Temple's bound as a function of the coupling for a particle on the 3-sphere

(a) A particle on the unit 3-sphere has H = −∇² + V with V = gP and P = cos θ + cos²θ (ħ²/2m = 1), where θ is the angle from a pole. E₀ is its lowest energy. Enclose E₀ by explicit functions of a small g ≥ 0.
(b) As in (a), with P = cos θ + 2 cos²θ.
(c) As in (a), with P = cos θ + 4 cos²θ.

Bounds are rounded outwards (lower ones down, upper ones up). Percentage gaps come from the rounded numbers as printed.

(a) The ground state has no node, so work among functions of θ alone. Here ∇²ψ = ψ″ + 2ψ′ cot θ, with weight sin²θ. Put c = cos θ ∈ [−1, 1].

At g = 0, φ = 1 has energy 0 and the next level is 3. As
  P + 1/4 = c² + c + 1/4 = (c + 1/2)² ≥ 0
the next level stays at or above 3 − g/4. Averaging over the normalized measure, ⟨cⁿ⁺²⟩/⟨cⁿ⟩ = (n + 1)/(n + 4) and odd moments vanish, so ⟨c²⟩ = 1/4, ⟨c⁴⟩ = 1/8, ⟨c⁶⟩ = 5/64 and ⟨c⁸⟩ = 7/128. Then
  ⟨P⟩ = ⟨c² + c⟩ = 1/4
  ⟨P²⟩ = ⟨c⁴ + 2c³ + c²⟩ = 1/8 + 1/4 = 3/8
so for g < 6, Temple's inequality puts E₀ between η = g/4 and η − (5/16)g²/(3 − g/2).

The state ψ = (1 + gh)φ with h = −c²/8 − c/3 + 1/32 has ⟨h⟩ = 0 and cancels the first order, leaving (H − η)ψ = g²Rφ with R = (P − 1/4)h = −c⁴/8 − 11c³/24 − 13c²/48 + 11c/96 − 1/128. Here
  ⟨h²⟩ = ⟨c⁴/64 + c³/12 + 119c²/1152 − c/48 + 1/1024⟩ = 1/512 + 119/4608 + 1/1024 = 265/9216
  ⟨R⟩ = ⟨−c⁴/8 − 11c³/24 − 13c²/48 + 11c/96 − 1/128⟩ = −1/64 − 13/192 − 1/128 = −35/384
  ⟨hR⟩ = ⟨c⁶/64 + 19c⁵/192 + 421c⁴/2304 + 71c³/1152 − 421c²/9216 + 19c/3072 − 1/4096⟩ = 5/4096 + 421/18432 − 421/36864 − 1/4096 = 457/36864
  ⟨R²⟩ = ⟨c⁸/64 + 11c⁷/96 + 5c⁶/18 + 253c⁵/1152 − 137c⁴/4608 − 253c³/4608 + 5c²/288 − 11c/6144 + 1/16384⟩ = 7/8192 + 25/1152 − 137/36864 + 5/1152 + 1/16384 = 3427/147456
So the squared norm is N = 1 + 265g²/9216, and the form of H − η is q = 457g³/36864 − 35g²/384. With Δ = 3 − g/2, Temple's inequality reads (Δq − g⁴⟨R²⟩)/(ΔN − q) ≤ E₀ − η ≤ q/N while ΔN > q, that is
  (−35g²/128 + 339g³/4096 − 1447g⁴/49152)/(3 − g/2 + 545g²/3072 − 329g³/12288) ≤ E₀ − η ≤ (457g³/36864 − 35g²/384)/(1 + 265g²/9216)
Both sides start with the second-order term −35g²/384.

At three couplings, the last bounds on E₀ and their gap as a share of the second-order term are
g | lower | upper | numerical (uncertified) | size of that term | gap
1/2 | 0.10355 | 0.10392 | 0.10376 | 0.0228 | 1.6%
3/2 | 0.185 | 0.222 | 0.210 | 0.205 | 18%
3 | −0.35 | 0.37 | 0.21 | 0.820 | 88%

(b) At g = 0, φ = 1 has energy 0 and the next level is 3. As
  P + 1/8 = 2c² + c + 1/8 = 2(c + 1/4)² ≥ 0
the next level stays at or above 3 − g/8. Averaging over the normalized measure, ⟨cⁿ⁺²⟩/⟨cⁿ⟩ = (n + 1)/(n + 4) and odd moments vanish, so ⟨c²⟩ = 1/4, ⟨c⁴⟩ = 1/8, ⟨c⁶⟩ = 5/64 and ⟨c⁸⟩ = 7/128. Then
  ⟨P⟩ = ⟨2c² + c⟩ = 1/2
  ⟨P²⟩ = ⟨4c⁴ + 4c³ + c²⟩ = 1/2 + 1/4 = 3/4
so for g < 24/5, Temple's inequality puts E₀ between η = g/2 and η − (1/2)g²/(3 − 5g/8).

The state ψ = (1 + gh)φ with h = −c²/4 − c/3 + 1/16 has ⟨h⟩ = 0 and cancels the first order, leaving (H − η)ψ = g²Rφ with R = (P − 1/2)h = −c⁴/2 − 11c³/12 − c²/12 + 11c/48 − 1/32. Here
  ⟨h²⟩ = ⟨c⁴/16 + c³/6 + 23c²/288 − c/24 + 1/256⟩ = 1/128 + 23/1152 + 1/256 = 73/2304
  ⟨R⟩ = ⟨−c⁴/2 − 11c³/12 − c²/12 + 11c/48 − 1/32⟩ = −1/16 − 1/48 − 1/32 = −11/96
  ⟨hR⟩ = ⟨c⁶/8 + 19c⁵/48 + 85c⁴/288 − 25c³/288 − 85c²/1152 + 19c/768 − 1/512⟩ = 5/512 + 85/2304 − 85/4608 − 1/512 = 121/4608
  ⟨R²⟩ = ⟨c⁸/4 + 11c⁷/12 + 133c⁶/144 − 11c⁵/144 − 55c⁴/144 + 11c³/576 + 133c²/2304 − 11c/768 + 1/1024⟩ = 7/512 + 665/9216 − 55/1152 + 133/9216 + 1/1024 = 493/9216
So the squared norm is N = 1 + 73g²/2304, and the form of H − η is q = 121g³/4608 − 11g²/96. With Δ = 3 − 5g/8, Temple's inequality reads (Δq − g⁴⟨R²⟩)/(ΔN − q) ≤ E₀ − η ≤ q/N while ΔN > q, that is
  (−11g²/32 + 77g³/512 − 859g⁴/12288)/(3 − 5g/8 + 161g²/768 − 283g³/6144) ≤ E₀ − η ≤ (121g³/4608 − 11g²/96)/(1 + 73g²/2304)
Both sides start with the second-order term −11g²/96.

At three couplings, the last bounds on E₀ and their gap as a share of the second-order term are
g | lower | upper | numerical (uncertified) | size of that term | gap
1/2 | 0.22384 | 0.22484 | 0.22442 | 0.0286 | 3.5%
1 | 0.3962 | 0.4144 | 0.4081 | 0.115 | 16%
2 | 0.41 | 0.78 | 0.70 | 0.458 | 81%

(c) At g = 0, φ = 1 has energy 0 and the next level is 3. As
  P + 1/16 = 4c² + c + 1/16 = 4(c + 1/8)² ≥ 0
the next level stays at or above 3 − g/16. Averaging over the normalized measure, ⟨cⁿ⁺²⟩/⟨cⁿ⟩ = (n + 1)/(n + 4) and odd moments vanish, so ⟨c²⟩ = 1/4, ⟨c⁴⟩ = 1/8, ⟨c⁶⟩ = 5/64 and ⟨c⁸⟩ = 7/128. Then
  ⟨P⟩ = ⟨4c² + c⟩ = 1
  ⟨P²⟩ = ⟨16c⁴ + 8c³ + c²⟩ = 2 + 1/4 = 9/4
so for g < 48/17, Temple's inequality puts E₀ between η = g and η − (5/4)g²/(3 − 17g/16).

The state ψ = (1 + gh)φ with h = −c²/2 − c/3 + 1/8 has ⟨h⟩ = 0 and cancels the first order, leaving (H − η)ψ = g²Rφ with R = (P − 1)h = −2c⁴ − 11c³/6 + 2c²/3 + 11c/24 − 1/8. Here
  ⟨h²⟩ = ⟨c⁴/4 + c³/3 − c²/72 − c/12 + 1/64⟩ = 1/32 − 1/288 + 1/64 = 25/576
  ⟨R⟩ = ⟨−2c⁴ − 11c³/6 + 2c²/3 + 11c/24 − 1/8⟩ = −1/4 + 1/6 − 1/8 = −5/24
  ⟨hR⟩ = ⟨c⁶ + 19c⁵/12 + c⁴/36 − 49c³/72 − c²/144 + 19c/192 − 1/64⟩ = 5/64 + 1/288 − 1/576 − 1/64 = 37/576
  ⟨R²⟩ = ⟨4c⁸ + 22c⁷/3 + 25c⁶/36 − 77c⁵/18 − 53c⁴/72 + 77c³/72 + 25c²/576 − 11c/96 + 1/64⟩ = 7/32 + 125/2304 − 53/576 + 25/2304 + 1/64 = 239/1152
So the squared norm is N = 1 + 25g²/576, and the form of H − η is q = 37g³/576 − 5g²/24. With Δ = 3 − 17g/16, Temple's inequality reads (Δq − g⁴⟨R²⟩)/(ΔN − q) ≤ E₀ − η ≤ q/N while ΔN > q, that is
  (−5g²/8 + 53g³/128 − 847g⁴/3072)/(3 − 17g/16 + 65g²/192 − 113g³/1024) ≤ E₀ − η ≤ (37g³/576 − 5g²/24)/(1 + 25g²/576)
Both sides start with the second-order term −5g²/24.

At three couplings, the last bounds on E₀ and their gap as a share of the second-order term are
g | lower | upper | numerical (uncertified) | size of that term | gap
1/4 | 0.237773 | 0.238016 | 0.237915 | 0.0130 | 1.9%
2/3 | 0.5796 | 0.5945 | 0.5899 | 0.0926 | 16%
3/2 | 0.71 | 1.28 | 1.18 | 0.469 | 122%